A Landau-level droplet of six spin-polarized fermions at L = 22 with Coulomb repulsion: bounds from smaller clusters

Six spin-polarized fermions in the plane are restricted to one Landau level, with orbitals of angular momentum 0, 1, 2, … and total angular momentum L = 22, which leaves 14 states. A pair of relative angular momentum m (odd) has the energy V_m = (2m − 1)!!/(2m)!!, which is 1/r in the lowest level, scaled. Bound the least interaction energy E.

Bounds are rounded outwards (lower ones down, upper ones up), the certificate's constant down, and the first term of each S(x) up. Gaps come from the printed numbers.

The energy is Σ V_m n_m, where n_m ≥ 0 is the mean number of pairs with that m, so conditions on the n_m bound it from below. The m of the 15 pairs sum to 6/2 times the part of L that isn't in the centre of mass, so Σ m n_m ≤ 6·22/2 = 66, a mean m ≤ 22/5. The optimum, on the convex hull of V_m, is n₃ = 4.5 and n₅ = 10.5, with V₃ = 5/16 and V₅ = 63/256, so E ≥ 4.5·(5/16) + 10.5·(63/256) → 3.99.

The guiding-centre structure factor at wave number √x is a mean square. Averaged over directions, that says S(x) = 3 exp(x/2) + Σ n_m L_m(x) ≥ 0, with Laguerre's L_m. With the first term rounded up, that optimum has S(0.8) ≈ 4.48 + 4.5·(−0.525) + 10.5·(−0.571) ≈ −3.9. Imposing it at 19 points up to x = 5 gives 4.50, at n₁ ≈ 1.79, n₃ ≈ 9.11 and n₉ ≈ 4.10 (rounded afterwards). The rounded certificate is V_m ≥ 0.5015 − 0.035 m + 0.16 L_m(0.8) for m = 1, 3, …, 21, so E ≥ 15·0.5015 − 0.035·66 − 0.16·4.48 ≥ 4.49. The unrounded certificate, which isn't printed, proves the stronger 4.50.

Clusters give another bound. Let e_k(M) be the least energy of k particles with angular momentum M. Any k of the six have the same energy per pair as the whole, and a mean internal M ≤ 22(k − 1)/5, so the lower convex hull of e_k over all M ≤ 22 bounds that energy. Only M near the mean are listed, but the hull also takes in the others, bounded by diagonalization or by the hull for k − 1.
k = 3, mean M ≤ 44/5: for M = 4 to 13, e₃ ≥ 1.3593, 1.1916, 1.0056, 1.0056, 0.9651, 0.8085, 0.8085, 0.7785, 0.6986, 0.6986. The one internal state at M = 6 has (9 V₁ + 30 V₃ + 9 V₅)/16. The hull rests on M = 6 and 9, so E ≥ (15/3)·[(1/15)·1.0056 + (14/15)·0.8085] ≥ 4.10.
k = 4, mean M ≤ 66/5: for M = 9 to 18, e₄ ≥ 2.1831, 2.0142, 2.0142, 1.9015, 1.8523, 1.6933, 1.6933, 1.6519, 1.6131, 1.4733. The hull rests on M = 10 and 14, so E ≥ (15/6)·[(1/5)·2.0142 + (4/5)·1.6933] ≥ 4.39.
k = 5, mean M ≤ 88/5: for M = 13 to 22, e₅ ≥ 3.613, 3.4474, 3.2933, 3.2933, 3.1941, 3.0363, 3.0052, 2.8624, 2.8624, 2.7417. The hull rests on M = 15 and 20, so E ≥ (15/10)·[(12/25)·3.2933 + (13/25)·2.8624] ≥ 4.60.

From above, the best single configuration, in the orbitals 1, 2, 3, 4, 5, 7, has n₁, n₃, …, n₁₅ ≈ 4.46, 3.51, 3.19, 2.20, 1.19, 0.45, 0, 0 and, from all its unrounded n_m, E ≤ 4.87. Diagonalization gives 4.23, 3.56, 3.35, 2.21, 1.18, 0.46, 0.02, 0.002 and E ≤ 4.82, with one unit of L in the centre of mass.
bound | largest matrix | E ≥ | gap/4.82 | time
pairs | 1 | 3.99 | 17% | –
pairs and S(x) | 1 | 4.50 | 6.6% | 3 ms
k = 3 | 14 | 4.10 | 15% | 10 ms
k = 4 | 34 | 4.39 | 8.9% | 20 ms
k = 5 | 47 | 4.60 | 4.6% | 20 ms

For L = 19 to 24, the best of these methods, rerun at each L, put E in [4.91, 5.11], [4.81, 4.96], [4.70, 4.82], [4.60, 4.82], [4.50, 4.69], [4.39, 4.58].